A bulk donor with Weyl spin–orbit coupling, in a Zeeman field

In effective atomic units, H = ½p² + 0.4σ·p − 0.05σ_z − 1/r, with Pauli matrices σ. Enclose E, the second level with J_z = L_z + σ_z/2 = 1/2, in the 3D continuum.

Bounds are rounded outwards (lower ones down, upper ones up). Gaps and percentages come from the printed numbers.

Without the attraction, H₀ has the lowest band ½p² − √((0.4p_x)² + (0.4p_y)² + (0.4p_z − 0.05)²). At its minimum the spin lies along the field, and the energy is E₀ = −0.4²/2 − 0.05 = −0.13.

Giving 0.275p² to the attraction puts its second level in this sector, n = 2, at −0.125/0.55. Then the band of H₀ − 0.275p² starts at −0.4²/0.9 − 0.05 = −41/180. Together, E ≥ −0.4551.

To prove E ≥ ε, show that H − ε has at most one negative eigenvalue. For a share t of the kinetic energy, write H − ε = [t(p² + λ²)/2 − 1/r] + W. The bracket is diagonal in the Sturmians, which are Coulomb functions with the common exponent λ and ⟨1/r⟩ = 1, here times i^ℓ. Its entries are tλn − 1, with n = radial nodes + ℓ + 1, so only the first few are negative. If W ≥ 0, then W ≥ WP(PWP)⁻¹PW for any projector P (Aronszajn), and with P on a few Sturmians that leaves a finite matrix.

Now P takes all Sturmians with n ≤ N. The upper bound is Rayleigh–Ritz's in the same shells, with its own λ, and both are checked in interval arithmetic.
N | functions | λ | t | lower | upper | gap/binding | seconds, given λ
2 | 4 | 0.85 | 0.48 | −0.381 | −0.17 | 1.0 | 0.009
3 | 9 | 0.85 | 0.42 | −0.3418 | −0.3244 | 0.085 | 0.009
5 | 25 | 0.85 | 0.41 | −0.33381 | −0.33347 | 0.0017 | 0.01
7 | 49 | 0.85 | 0.409 | −0.3336715 | −0.3336664 | 2.5e-5 | 0.02
10 | 100 | 0.85 | 0.4 | −0.3336696737 | −0.3336696658 | 3.9e-8 | 0.02
The binding energy obeys 0.2036696658 ≤ E₀ − E ≤ 0.2036696737, and relative gaps use its lower end. The earlier lower bound falls short of the best upper one by 60% (shared kinetic energy).

Keeping only the lowest angular momenta, at N = 7 and the same λ, with t searched afresh:
max ℓ | its weight in ψ at N = 10 (uncertified) | lower | upper
0 | 0.0088 | −0.46 | −0.17
1 | 0.5911 | −0.373 | −0.298
2 | 0.3847 | −0.3358 | −0.3308
3 | 0.0151 | −0.333699 | −0.333604
4 | 2.6e-4 | −0.3336717 | −0.3336656

The best Ritz function's moments (uncertified) are ⟨1/r⟩ ≈ 0.338, ⟨r⟩ ≈ 3.63, ⟨σ·p⟩ ≈ −0.704 and ⟨σ_z⟩ ≈ 0.476.

Other levels, bounded the same way:
sector | level | lower | upper | level − E ≥ | ≤
J_z = −1/2 | 1 | −0.66332 | −0.66331 | −0.32966 | −0.32964
J_z = 3/2 | 1 | −0.34253 | −0.34252 | −0.00887 | −0.00885
J_z = −3/2 | 1 | −0.30778 | −0.30777 | 0.02588 | 0.02590
J_z = 1/2 | 1 | −0.73448 | −0.73447 | −0.40082 | −0.40080

Varying the Zeeman field:
Zeeman field | E₀ | binding at least | at most
0 | −0.08 | 0.23822 | 0.23823
0.025 | −0.105 | 0.21872 | 0.21873
0.05 | −0.13 | 0.20366 | 0.20367
0.1 | −0.18 | 0.18339 | 0.18340
0.2 | −0.28 | 0.16318 | 0.16319